Binary alloy on the three-layer fcc(111) film, with V₁, V₁′, V₁″, V₃′, ε_A and ε_B

The infinite three-layer fcc(111) film consists of the integer points (x, y, z) with x − y ≡ z mod 3 and z = 0, 2 (type A) or 1 (type B), with metric R² = x² + xy + y² + 2z². Each site has an occupation n = 0 or 1, and H = Σ V nᵢnⱼ, counting each pair once, with couplings labelled by symmetry class. A solute atom also costs ε_A on type A and ε_B on type B. A solute atom has n = 1, and a host atom n = 0.

class | R² | example | pairs per site
1 | 3 | (0,0,0) to (1,1,0), A–A | 2
1′ | 3 | (0,0,0) to (1,0,1), A–B | 2
1″ | 3 | (1,0,1) to (0,2,1), B–B | 1
3′ | 9 | (0,0,0) to (3,0,0), A–A, Δz = 0 | 2

Bound the least energy per site E₀ at each concentration θ from 0 to 1, for (V₁, V₁′, V₁″, V₃′, ε_A, ε_B) = (10, 10, −10, 2, 0, 9), (20, 7, 13, 4, 0, 9), (12, 2, −3, 2, 9, 0) and (10, 5, 1, −7, 0, 0).

With spatial averages θ = ⟨n⟩ and P = ⟨nᵢnⱼ⟩, the energy per site is E = 2V₁P₁ + 2V₁′P₁′ + V₁″P₁″ + 2V₃′P₃′ + (2/3)ε_A θ_A + (1/3)ε_B θ_B. An inequality that holds in every state of a small cluster can be averaged over all the cluster's symmetry images. That makes it a linear constraint on these moments in any configuration, periodic or not. Below, a, b, c, … are the values on a cluster's sites, in order, and brackets give the classes of their pairs. Coexisting domains of two structures attain the chord between their points (θ, E). Kanamori's method proves a chord to be E₀ by writing E minus the chord as a sum of nonnegative terms. Overall θ = (2θ_A + θ_B)/3.

For (10, 10, −10, 2, 0, 9), E = 3θ_B + 20P₁ + 20P₁′ − 10P₁″ + 4P₃′. A search of periodic cells suggests these structures, with moments (θ_A, θ_B, P₁, P₁′, P₁″, P₃′):
I: the pure host; (0, 0, 0, 0, 0, 0); θ = 0, E = 0
II: host atoms on type A and solute atoms on type B; (0, 1, 0, 0, 1, 0); θ = 1/3, E = −7
III: solute atoms only at (0,0,0), (1,0,1), (2,1,1), (0,2,1), (1,3,1), (2,0,2), with periods (2,2,0), (−2,4,0) (12-site cell); (1/4, 1, 0, 1/4, 1, 0); θ = 1/2, E = −2
IV: host atoms only where x − y ≡ 0, 2 mod 6 (6-site cell); (1/2, 1, 1/6, 1/2, 1, 1/6); θ = 2/3, E = 7
V: host atoms only at (0,0,0), (3,1,2), with periods (2,2,0), (−2,4,0) (12-site cell); (3/4, 1, 1/2, 3/4, 1, 1/2); θ = 5/6, E = 20
VI: the pure solute; (1, 1, 1, 1, 1, 1); θ = 1, E = 37

On the pair a (1,0,1), b (0,2,1) [types BB; in class 1″], L₁ = ⟨a(1−b)⟩ = θ_B − P₁″ ≥ 0.
Chord I–II is exact, as E + 21θ = 10L₁ + 14θ_A + 20P₁ + 20P₁′ + 4P₃′ ≥ 0.
On the equilateral triangle a (0,0,0), b (1,1,0), c (1,0,1) [types AAB; ab in class 1; ac, bc in 1′], the integer N = a+b+c has ⟨N⟩ = 2θ_A + θ_B and ⟨N²⟩ = 2θ_A + θ_B + 2P₁ + 4P₁′, so (N−1)(N−2) ≥ 0 gives L₂ = 1 − 2θ_A − θ_B + P₁ + 2P₁′ ≥ 0.
Chord II–III is exact, as E − (30θ − 17) = 3L₁ + 10L₂ + 10P₁ + 7(1 − P₁″) + 4P₃′ ≥ 0.
On (0,0,0), (1,0,1) [types AB; in class 1′], L₃ = ⟨(1−a)(1−b)⟩ = 1 − θ_A − θ_B + P₁′ ≥ 0.
On the rhombus a (2,−1,0), b (0,0,0), c (3,0,0), d (1,1,0) [types AAAA; ab, ac, ad, bd, cd in 1; bc in 3′], N = a+b+c+d has ⟨N⟩ = 4θ_A and ⟨N²⟩ = 4θ_A + 10P₁ + 2P₃′, so (N−1)(N−2) ≥ 0 gives L₄ = 1 − 4θ_A + 5P₁ + P₃′ ≥ 0.
Chord III–IV is exact, as E − (54θ − 29) = 5L₁ + 20L₃ + 4L₄ + 5(1 − P₁″) ≥ 0.
On the sites of L₄, N = a+b+c+d has ⟨N⟩ = 4θ_A and ⟨N²⟩ = 4θ_A + 10P₁ + 2P₃′, so (N−2)(N−3) ≥ 0 gives L₅ = 3 − 8θ_A + 5P₁ + P₃′ ≥ 0.
Chord IV–V is exact, as E − (78θ − 45) = 20L₃ + 4L₅ + 3(1 − θ_B) + 10(1 − P₁″) ≥ 0.
On (0,0,0), (3,0,0) [types AA; in class 3′], L₆ = ⟨(1−a)(1−b)⟩ = 1 − 2θ_A + P₃′ ≥ 0.
On (0,0,0), (1,1,0) [types AA; in class 1], L₇ = ⟨(1−a)(1−b)⟩ = 1 − 2θ_A + P₁ ≥ 0.
Chord V–VI is exact, as E − (102θ − 65) = 20L₃ + 4L₆ + 20L₇ + 11(1 − θ_B) + 10(1 − P₁″) ≥ 0.

The formation energies E − 37θ are −58/3 (II), −41/2 (III), −53/3 (IV) and −65/6 (V). A linear program at fixed θ also bounds E₀, starting from the range that the one-site moments leave each term alone (Fréchet's inequalities). The table gives its bound at the θ of II, III, IV and V as larger clusters are admitted, and the worst gap there, relative to the 12 by which III beats a random arrangement with the same θ, which has E = 10.

θ | 1/3 | 1/2 | 2/3 | 5/6 | gap
each term alone (Fréchet) | −7 | −7/2 | 3 | 20 | 33%
plus L on ≤ 3 sites | −7 | −2 | 3 | 20 | 33%
plus L on ≤ 4 sites | −7 | −2 | 7 | 20 | 0

For (20, 7, 13, 4, 0, 9), E = 3θ_B + 40P₁ + 14P₁′ + 13P₁″ + 8P₃′. The candidates are:
I: θ = 0, E = 0
VII: solute atoms only at (0,0,0), (2,0,2), with periods (2,2,0), (−2,4,0) (12-site cell); (1/4, 0, 0, 0, 0, 0); θ = 1/6, E = 0
VIII: solute atoms only at (0,0,0), (0,2,1), (2,0,2), with periods (2,2,0), (−2,4,0) (12-site cell); (1/4, 1/4, 0, 0, 0, 0); θ = 1/4, E = 3/4
IX: solute atoms only at (0,0,0), (2,1,1), (0,2,1), (2,0,2), with periods (2,2,0), (−2,4,0) (12-site cell); (1/4, 1/2, 0, 1/12, 1/6, 0); θ = 1/3, E = 29/6
X: solute atoms only where x + y ≡ 0 mod 2 (6-site cell); (1/2, 1/2, 1/6, 1/6, 1/6, 1/6); θ = 1/2, E = 14
XI: host atoms only at (0,0,0), (0,3,0), (2,1,1), (0,1,2), (1,2,2), with periods (2,2,0), (−2,4,0) (12-site cell); (1/2, 3/4, 1/6, 1/3, 1/2, 1/6); θ = 7/12, E = 257/12
XII: host atoms only at (0,0,0), (0,2,1), (2,0,2), with periods (2,2,0), (−2,4,0) (12-site cell); (3/4, 3/4, 1/2, 1/2, 1/2, 1/2); θ = 3/4, E = 159/4
V: θ = 5/6, E = 101/2
VI: θ = 1, E = 78

Chord I–VII is exact, as E = 3θ_B + 40P₁ + 14P₁′ + 13P₁″ + 8P₃′ ≥ 0.
Chord VII–VIII is exact, as E − (9θ − 3/2) = (3/2)L₄ + (65/2)P₁ + 14P₁′ + 13P₁″ + (13/2)P₃′ ≥ 0.
On the regular tetrahedron a (2,−1,0), b (0,0,0), c (1,1,0), d (1,0,1) [types AAAB; ab, ac, bc in 1; ad, bd, cd in 1′], N = a+b+c+d has ⟨N⟩ = 3θ_A + θ_B and ⟨N²⟩ = 3θ_A + θ_B + 6P₁ + 6P₁′, so (N−1)(N−2) ≥ 0 gives L₈ = 1 − 3θ_A − θ_B + 3P₁ + 3P₁′ ≥ 0.
On the regular tetrahedron a (0,0,0), b (0,−1,1), c (1,0,1), d (−1,1,1) [types ABBB; ab, ac, ad in 1′; bc, bd, cd in 1″], N = a+b+c+d has ⟨N⟩ = θ_A + 3θ_B and ⟨N²⟩ = θ_A + 3θ_B + 6P₁′ + 6P₁″, so (N−1)(N−2) ≥ 0 gives L₉ = 1 − θ_A − 3θ_B + 3P₁′ + 3P₁″ ≥ 0.
Chord VIII–IX is exact, as E − (49θ − 23/2) = (41/6)L₄ + (1/3)L₈ + (13/3)L₉ + (29/6)P₁ + (7/6)P₃′ ≥ 0.
On (1,0,1), (2,1,1), (0,2,1) [types BBB; all pairs in class 1″], (a+b+c−1)(a+b+c−2) ≥ 0 gives L₁₀ = 1 − 3θ_B + 3P₁″ ≥ 0.
On the centred triangle a (0,0,0), b (3,0,0), c (1,1,0), d (0,3,0) [types AAAA; ac, bc, cd in 1; ab, ad, bd in 3′], N = a+b+c+d has ⟨N⟩ = 4θ_A and ⟨N²⟩ = 4θ_A + 6P₁ + 6P₃′, so (N−1)(N−2) ≥ 0 gives L₁₁ = 1 − 4θ_A + 3P₁ + 3P₃′ ≥ 0.
Chord IX–X is exact, as E − (55θ − 27/2) = (25/4)L₄ + (7/3)L₈ + (7/3)L₉ + 2L₁₀ + (7/12)L₁₁ ≥ 0.
On the sites of L₈, N = a+b+c+d has ⟨N⟩ = 3θ_A + θ_B and ⟨N²⟩ = 3θ_A + θ_B + 6P₁ + 6P₁′, so (N−2)(N−3) ≥ 0 gives L₁₂ = 3 − 6θ_A − 2θ_B + 3P₁ + 3P₁′ ≥ 0.
On the sites of L₉, N = a+b+c+d has ⟨N⟩ = θ_A + 3θ_B and ⟨N²⟩ = θ_A + 3θ_B + 6P₁′ + 6P₁″, so (N−2)(N−3) ≥ 0 gives L₁₃ = 3 − 2θ_A − 6θ_B + 3P₁′ + 3P₁″ ≥ 0.
Chord X–XI is exact, as E − (89θ − 61/2) = (41/12)L₄ + (13/3)L₅ + (1/12)L₁₁ + (1/3)L₁₂ + (13/3)L₁₃ ≥ 0.
On the sites of L₁, L₁₄ = ⟨(1−a)(1−b)⟩ = 1 − 2θ_B + P₁″ ≥ 0.
On the sites of L₁₁, N = a+b+c+d has ⟨N⟩ = 4θ_A and ⟨N²⟩ = 4θ_A + 6P₁ + 6P₃′, so (N−2)(N−3) ≥ 0 gives L₁₅ = 3 − 8θ_A + 3P₁ + 3P₃′ ≥ 0.
Chord XI–XII is exact, as E − (110θ − 171/4) = (41/8)L₅ + (23/6)L₁₂ + (5/6)L₁₃ + (21/2)L₁₄ + (23/24)L₁₅ ≥ 0.
Chord XII–V is exact, as E − (129θ − 57) = 14L₃ + 6L₅ + 2L₆ + 10L₇ + 13L₁₄ ≥ 0.
Chord V–VI is exact, as E − (165θ − 87) = 14L₃ + 8L₆ + 40L₇ + 13L₁₄ + 12(1 − θ_B) ≥ 0.
The formation energies E − 78θ are −13 (VII), −75/4 (VIII), −127/6 (IX), −25 (X), −289/12 (XI), −75/4 (XII) and −29/2 (V). At θ = 1/2 the linear program's bound, with Fréchet's inequalities always kept, drops from 14 to 116/9 without L₄. No other single L matters there.

For (12, 2, −3, 2, 9, 0), E = 6θ_A + 24P₁ + 4P₁′ − 3P₁″ + 4P₃′. The candidates are:
I: θ = 0, E = 0
II: θ = 1/3, E = −3
III: θ = 1/2, E = −1/2
XIII: host atoms only where 3x + z ≡ 0, 2, 5, 6 mod 9 (9-site cell); (1/3, 1, 0, 1/3, 1, 1/3); θ = 5/9, E = 5/3
IV: θ = 2/3, E = 20/3
XIV: host atoms only where 3x + z ≡ 0, 5 mod 9 (9-site cell); (2/3, 1, 1/3, 2/3, 1, 2/3); θ = 7/9, E = 43/3
V: θ = 5/6, E = 37/2
VI: θ = 1, E = 35

Chord I–II is exact, as E + 9θ = 3L₁ + 12θ_A + 24P₁ + 4P₁′ + 4P₃′ ≥ 0.
Chord II–III is exact, as E − (15θ − 8) = 2L₂ + 3(1 − θ_B) + 22P₁ + 3(1 − P₁″) + 4P₃′ ≥ 0.
Chord III–XIII is exact, as E − (39θ − 20) = 2L₂ + 4L₄ + 11(1 − θ_B) + 2P₁ + 3(1 − P₁″) ≥ 0.
Chord XIII–IV is exact, as E − (45θ − 70/3) = 4L₄ + (4/3)L₁₂ + (37/3)(1 − θ_B) + 3(1 − P₁″) ≥ 0.
Chord IV–XIV is exact, as E − (69θ − 118/3) = 4L₅ + (4/3)L₁₂ + (61/3)(1 − θ_B) + 3(1 − P₁″) ≥ 0.
Chord XIV–V is exact, as E − (75θ − 44) = 4L₃ + 4L₅ + 4L₇ + 21(1 − θ_B) + 3(1 − P₁″) ≥ 0.
Chord V–VI is exact, as E − (99θ − 64) = 4L₃ + 4L₆ + 24L₇ + 29(1 − θ_B) + 3(1 − P₁″) ≥ 0.
The formation energies E − 35θ are −44/3 (II), −18 (III), −160/9 (XIII), −50/3 (IV), −116/9 (XIV) and −32/3 (V).

For (10, 5, 1, −7, 0, 0), E = 20P₁ + 10P₁′ + P₁″ − 14P₃′. The candidates are:
I: θ = 0, E = 0
XV: solute atoms only where 3x + z ≡ 0, 5 mod 9 (9-site cell); (1/3, 0, 0, 0, 0, 1/3); θ = 2/9, E = −14/3
XVI: solute atoms only where 3x + z ≡ 0, 2, 5, 6 mod 9 (9-site cell); (2/3, 0, 1/3, 0, 0, 2/3); θ = 4/9, E = −8/3
XVII: host atoms only where 3x + z ≡ 0, 4, 5, 7 mod 9 (9-site cell); (2/3, 1/3, 1/3, 2/9, 0, 2/3); θ = 5/9, E = −4/9
XVIII: host atoms only where y ≡ 0 mod 3 (9-site cell); (2/3, 2/3, 1/3, 4/9, 1/3, 2/3); θ = 2/3, E = 19/9
XIV: θ = 7/9, E = 5
VI: θ = 1, E = 17

On the sites of L₆, L₁₆ = ⟨a(1−b)⟩ = θ_A − P₃′ ≥ 0.
Chord I–XV is exact, as E + 21θ = 14L₁₆ + 7θ_B + 20P₁ + 10P₁′ + P₁″ ≥ 0.
On (2,−1,0), (0,0,0), (1,1,0) [types AAA; all pairs in class 1], (a+b+c−1)(a+b+c−2) ≥ 0 gives L₁₇ = 1 − 3θ_A + 3P₁ ≥ 0.
Chord XV–XVI is exact, as E − (9θ − 20/3) = 3L₈ + 14L₁₆ + (11/3)L₁₇ + P₁′ + P₁″ ≥ 0.
On a (0,0,0), b (1,1,0), c (−1,2,0), d (0,3,0), e (1,0,1), f (0,2,1) [types AAAABB], add these lines, whose means follow the arrows:
  −2(b + c) → −4θ_A
  −2(e + f) → −4θ_B
  ab + ac + bc → 3P₁
  2df + ae + be + bf + cf → 6P₁′
  ef → P₁″
  −2ad → −2P₃′
  ce − af → 0, in a further class 2, with R² = 6
Over 2⁶ states the least sum is −3, so L₁₈ = 3 − 4θ_A − 4θ_B + 3P₁ + 6P₁′ + P₁″ − 2P₃′ ≥ 0.
Chord XVI–XVII is exact, as E − (20θ − 104/9) = (14/9)L₁₂ + (110/9)L₁₆ + (38/9)L₁₇ + (8/9)L₁₈ + (1/9)P₁″ ≥ 0.
On a (0,0,0), b (1,1,0), c (−1,2,0), d (0,3,0), e (1,0,1), f (−1,1,1), g (0,2,1) [types AAAABBB], add:
  −3(b + c) → −6θ_A
  −3(e + f + g) → −9θ_B
  ab + ac + bc → 3P₁
  3dg + ae + af + be + bg + cf + cg → 9P₁′
  ef + eg + fg → 3P₁″
  −3ad → −3P₃′
  bf + ce − 2ag → 0, in class 2
Over 2⁷ states the least sum is −6, so L₁₉ = 2 − 2θ_A − 3θ_B + P₁ + 3P₁′ + P₁″ − P₃′ ≥ 0.
Chord XVII–XVIII is exact, as E − (23θ − 119/9) = (1/3)L₇ + (7/3)L₁₂ + 13L₁₆ + (35/9)L₁₇ + L₁₉ ≥ 0.
Chord XVIII–XIV is exact, as E − (26θ − 137/9) = (4/3)L₇ + (10/3)L₁₂ + L₁₄ + 14L₁₆ + (26/9)L₁₇ ≥ 0.
Chord XIV–VI is exact, as E − (54θ − 37) = 10L₃ + 20L₇ + L₁₄ + 14L₁₆ + 6(1 − θ_B) ≥ 0.
The formation energies E − 17θ are −76/9 (XV), −92/9 (XVI), −89/9 (XVII), −83/9 (XVIII) and −74/9 (XIV). At θ = 4/9 the linear program's bound drops from −8/3 to −29/9 without L₁₇. No other single L matters there.

The searches whose results were kept took 0.8 s.